Order of two Bloch levels at Γ in an orthorhombic lattice with space group Pmn2₁

A particle in the infinite continuum has H = −∇² + V, with

V = 0.3 C₁ − 0.5 C₂ − 0.4 C₃ − 0.4 C₄
C₁ = cos y
C₂ = sin y sin z
C₃ = sin y cos z
C₄ = cos x sin z

The coordinates are the phases bᵢ·r of the cell's reciprocal basis, so ∇² = ∂x² + 0.75∂y² + 1.25∂z², with energies in units of ħ²b₁²/2m. Reciprocal vectors G = (h, j, l) have integer entries, and |G|² = h² + 0.75j² + 1.25l².

At Bloch vector k = (0, 0, 0), sector A is even under (x, y, z) → (−x, y, z), and odd under (x + π, −y, z + π). Sector B is even under (−x + π, −y, z + π) and (−x, y, z). Bound their lowest levels, E_A and E_B, and Δ = E_B − E_A.

Bounds are rounded outwards (lower ones down, upper ones up). Percentages, and bounds on Δ for this V, come from the printed numbers.

Term by term V ≥ −(0.3×1 + 0.5×1 + 0.4×1 + 0.4×1) = −1.6, and subdividing the cell proves V ≥ v = −1.06.

Sector A has symmetrized waves of kinetic energy 0.75, 1, 1.25, …, of which twelve are needed.

function | kinetic energy t | mean square
f₁ = sin y | 0.75 | 1/2
f₂ = cos x | 1 | 1/2
f₃ = cos z | 1.25 | 1/2
f₄ = sin z | 1.25 | 1/2
f₅ = cos y sin z | 2 | 1/4
f₆ = cos x sin y sin z | 3 | 1/8
f₇ = sin 2y | 3 | 1/2
f₈ = cos 2y cos z | 4.25 | 1/4
f₉ = cos 2y sin z | 4.25 | 1/4
f₁₀ = sin y sin 2z | 5.75 | 1/4
f₁₁ = sin y cos 2z | 5.75 | 1/4
f₁₂ = cos x cos 2z | 6 | 1/4

C₁f₁ = (1/2) f₇
C₂f₁ = (1/2) f₄ − (1/2) f₉
C₃f₁ = (1/2) f₃ − (1/2) f₈
C₄f₁ = f₆
Vf₁ = −0.2 f₃ − 0.25 f₄ − 0.4 f₆ + 0.15 f₇ + 0.2 f₈ + 0.25 f₉
C₁f₄ = f₅
C₂f₄ = (1/2) f₁ − (1/2) f₁₁
C₃f₄ = (1/2) f₁₀
C₄f₄ = (1/2) f₂ − (1/2) f₁₂
Vf₄ = −0.25 f₁ − 0.2 f₂ + 0.3 f₅ − 0.2 f₁₀ + 0.25 f₁₁ + 0.2 f₁₂

So f₁ has energy θ = 0.75, and squared couplings (after normalization) w₃ = 0.2² = 0.04, w₄ = 0.25² = 0.0625, w₆ = 0.4²/4 = 0.04, w₇ = 0.15² = 0.0225, w₈ = 0.2²/2 = 0.02 and w₉ = 0.25²/2 = 0.03125. Orthogonal to f₁ and f₄, H ≥ t + v ≥ 1 − 1.06 = −0.06. So E = −0.094 is a lower bound if the Schur complement of H − E on f₁ and f₄ is nonnegative. Each other function lowers that by at most the product of its couplings over t + v − E, which leaves 1/2 × [[a, b], [b, c]], with
a = 0.844 − 0.04/0.284 − 0.0625/2.034 − 0.05125/3.284 ≥ 0.6568
c = 1.344 − 0.04/0.034 − 0.045/1.034 − 0.05125/4.784 − 0.02/5.034 ≥ 0.1093
b = −0.25
As a > 0 and ac ≥ b², E_A ≥ −0.094. From above, f₁ + u f₄ has energy (0.75 − 0.5 u + 1.25 u²)/(1 + u²), and u = 0.41 gives E_A ≤ 0.647.

Sector B starts at t = 0, 0.75, 1.75, …, of which nine are needed.

function | t | mean square
g₁ = 1 | 0 | 1
g₂ = cos y | 0.75 | 1/2
g₃ = sin y sin z | 2 | 1/4
g₄ = sin y cos z | 2 | 1/4
g₅ = cos x sin z | 2.25 | 1/4
g₆ = cos x cos y sin z | 3 | 1/8
g₇ = cos 2y | 3 | 1/2
g₈ = sin 2y sin z | 4.25 | 1/4
g₉ = sin 2y cos z | 4.25 | 1/4

C₁g₁ = g₂
C₂g₁ = g₃
C₃g₁ = g₄
C₄g₁ = g₅
Vg₁ = 0.3 g₂ − 0.5 g₃ − 0.4 g₄ − 0.4 g₅
C₁g₂ = (1/2) g₁ + (1/2) g₇
C₂g₂ = (1/2) g₈
C₃g₂ = (1/2) g₉
C₄g₂ = g₆
Vg₂ = 0.15 g₁ − 0.4 g₆ + 0.15 g₇ − 0.25 g₈ − 0.2 g₉

Here θ = 0, and w₂ = 0.3²/2 = 0.045, w₃ = 0.5²/4 = 0.0625, w₄ = 0.4²/4 = 0.04 and w₅ = 0.4²/4 = 0.04. Keeping g₁ and g₂, with E = −0.173 below 1.75 − 1.06:
a = 0.173 − 0.1025/1.113 − 0.04/1.363 ≥ 0.0515
c = 0.4615 − 0.03125/2.113 − 0.025625/3.363 ≥ 0.439
b = 0.15
As a > 0 and ac ≥ b², E_B ≥ −0.173. From above, g₁ + u g₂ has energy (0.3 u + 0.375 u²)/(1 + 0.5 u²), and u = −0.37 gives E_B ≤ −0.055.

So far −0.82 ≤ Δ ≤ 0.039, which leaves the order open. Now let P project on a sector's n functions of least kinetic energy, listed above or not. Ritz's upper bound ignores the rest. Schur's lower bound keeps the couplings to them, but lowers V to −1.06 among them. Aronszajn's lowers W = V + 1.06 ≥ 0 to WP(PWP)⁻¹PW, and also bounds the second level, which Temple's inequality needs.

sector | n | Ritz (upper) | Schur | Aronszajn | Temple | (upper − best lower)/splitting | time
A | 1 | 0.75 | −0.07 | −0.07 | no bound | 126% | 4 ms
A | 4 | 0.582 | 0.471 | 0.492 | −3.204 | 14% | 4 ms
A | 10 | 0.542 | 0.523 | 0.524 | 0.354 | 2.8% | 5 ms
A | 24 | 0.52801 | 0.52774 | 0.52775 | 0.52234 | 0.040% | 6 ms
A | 58 | 0.5277835 | 0.5277765 | 0.5277767 | 0.5275265 | 0.0010% | 11 ms
B | 1 | 0.00 | −0.45 | −0.40 | −120.42 | 62% | 4 ms
B | 3 | −0.05 | −0.18 | −0.16 | −0.24 | 17% | 4 ms
B | 7 | −0.1182 | −0.1229 | −0.1226 | −0.1342 | 0.68% | 5 ms
B | 17 | −0.12125 | −0.12166 | −0.12165 | −0.12399 | 0.062% | 5 ms
B | 40 | −0.1215947 | −0.1215979 | −0.1215978 | −0.1216320 | 0.00048% | 8 ms

Hence −0.6493813 ≤ Δ ≤ −0.6493714, and B is lower. Among all the levels at this k (uncertified), E_A is band 2 and E_B is band 1.

First-order perturbation theory gives Δ = −0.75. Second order gives 0.75 − 0.1025/0.5 − 0.0625/2.25 − 0.05125/3.5 ≈ 0.5026 for A, which is provably too low, by about 3.9% of |Δ|. For B it gives 0 − 0.045/0.75 − 0.1025/2 − 0.04/2.25 ≈ −0.1290, which is provably too low, by about 1.1% of |Δ|.

With λV in place of V, the two unrounded second-order sums predict Δ ≈ −0.75 + 0.1184 λ².

λ | predicted | certified Δ
−1 | −0.632 | [−0.650, −0.649]
0.25 | −0.743 | [−0.743, −0.742]
0.5 | −0.720 | [−0.722, −0.721]
1 | −0.632 | [−0.650, −0.649]
2 | −0.276 | [−0.478, −0.477]
4 | 1.14 | [−0.227, −0.226]